One electron on the bare nuclei of CH₅ClSi (SMILES [SiH3]CCl)

The 8 nuclei of CH₅ClSi are fixed by this idealized Z-matrix, in bohr and degrees:
Si1
C2 Si1 3.5
Cl3 C2 3.35 Si1 110
H4 Si1 2.8 C2 110 Cl3 180
H5 Si1 2.8 C2 112 Cl3 60
H6 Si1 2.8 C2 112 Cl3 −60
H7 C2 2.05 Si1 112 H4 −60
H8 C2 2.05 Si1 112 H4 60
One nonrelativistic electron in ℝ³ has H = −½Δ − Σ Zᵢ/rᵢ in atomic units. We enclose the deepest levels of this ion, CH₅ClSi⁴¹⁺.

Bounds are rounded outwards (lower ones down, upper ones up). Percentages come from the printed numbers.

Near a nucleus Z, the other 7 attract by Φ + U₁ + U₂ + …, where the multipole Uₗ has the angular mean square (Mₗrˡ)²/(2l+1), so M₁ is the field. Its 1s level should be near e = −Z²/2 − Φ. Distances are shown rounded, but all sums use them unrounded.
Si1: Φ = 6/3.5 + 17/5.61 + 3×1/2.8 + 2×1/4.67 ≈ 6.243, so e ≈ −104.243. The fields, 0.54 from Cl3, 0.49 from C2, 0.13 from H4, 0.13 from H5 and 3 more, combine to M₁ = 0.925; M₂ = 0.180 and M₃ = 0.074.
Cl3: Φ = 14/5.61 + 6/3.35 + 1/8.05 + 2×1/6.40 + 2×1/4.43 ≈ 5.174, so e ≈ −149.674. The fields, 0.53 from C2, 0.44 from Si1, 0.051 from H7, 0.051 from H8 and 3 more, combine to M₁ = 1.07; M₂ = 0.226 and M₃ = 0.053.

Cutting space into disjoint balls and their exterior, with Neumann conditions, lowers every level. For a nucleus alone in a ball of radius d, the slopes of hydrogen's regular s and p solutions at Zd give floors, in units of Z²: Cl (d = 0.9) has its first two levels above −0.501×289 and −0.126×289; Si (d = 1) has its first two levels above −0.501×196 and −0.127×196; C (d = 0.7) has no level under −0.522×36; H (d = 0.6) has no level under −2.557. In Cl3's ball the others attract by at most Σ Z/(distance − 0.9) ≈ 14/4.71 + 6/2.45 + 1/7.15 + 2×1/5.50 + 2×1/3.53, which rounds up to 6.5. The exterior's potential is harmonic, so it is lowest on some ball's surface. For each ball, here are that attraction, the floors under its first two levels, and the floor under the potential on its surface.
ball | others | first | second | surface
Si1 | 8.3 | −106.5 | −33.2 | −22.3
C2 | 13.6 | −32.4 | – | −22.2
Cl3 | 6.5 | −151.3 | −43.0 | −25.4
H7 (the worst H) | 13.0 | −15.6 | – | −14.7
So at most 2 levels lie under ρ = −43, set by Cl3's second level, and the ground energy is at least −151.3, against −882 for the united atom. The balls tried give no ρ a full hartree above the 1s levels of C, so those aren't enclosed.

With that count, Temple's lower bound lies about σ²/(−43 − e) under the energy of a trial function with variance σ². A plain 1s has σ² ≈ M₁²/Z² + 9M₂²/2Z⁴ + 45M₃²/Z⁶. The factor 1 + Σ Uₗ(1/(lZ²) + r/((l+1)Z)), over l ≤ L, cancels those multipoles and gains about 9M₁²/4Z⁴ + 15M₂²/2Z⁶ + 525M₃²/8Z⁸.
Si1: σ² ≈ 0.925²/196 + 0.180²/8537 + 0.074²/167323 ≈ 0.0044, and with every remainder bounded it is at most 0.0044, costing 0.0044/61.2 = 7.2×10⁻⁵. Polarizing gains 5.0×10⁻⁵ + 3.2×10⁻⁸ + 2.4×10⁻¹⁰, and leaves σ² ≤ 4.2×10⁻⁶, 5.3×10⁻⁸, 1.9×10⁻⁸ for L = 1, 2, 3.
Cl3: σ² ≈ 1.07²/289 + 0.226²/18560 + 0.053²/536390 ≈ 0.0040, and with every remainder bounded it is at most 0.0040, costing 0.0040/107 = 3.7×10⁻⁵. Polarizing gains 3.1×10⁻⁵ + 1.6×10⁻⁸ + 2.6×10⁻¹¹, and leaves σ² ≤ 3.0×10⁻⁶, 1.3×10⁻⁸, 6.8×10⁻⁹ for L = 1, 2, 3.

Lehmann's method treats the 2 functions together: if (H−λ)(H−ρ) is negative on the span of m of them, m levels lie between λ and ρ. Terms between sites are bounded by Cauchy–Schwarz. This and Ritz's upper bounds take 0.2 s of interval arithmetic. The table has each level's enclosure without polarization, its widths before rounding as L grows, and the best enclosure.
level | near | L=0 | widths at L=1, 2, 3 | best | width/Φ
1 | Cl3 | [−149.673931, −149.673894] | 3×10⁻⁸, 1×10⁻¹⁰, 7×10⁻¹¹ | [−149.673924699, −149.673924698] | 2×10⁻⁸%
2 | Si1 | [−104.243167, −104.243094] | 7×10⁻⁸, 8×10⁻¹⁰, 3×10⁻¹⁰ | [−104.243145054, −104.243145053] | 2×10⁻⁸%

To more digits Si1's e is in [−104.2430949, −104.2430948], so level 2 lies between 5.01×10⁻⁵ and 5.03×10⁻⁵ below it. The balls' −151.3 was 1.1% too low.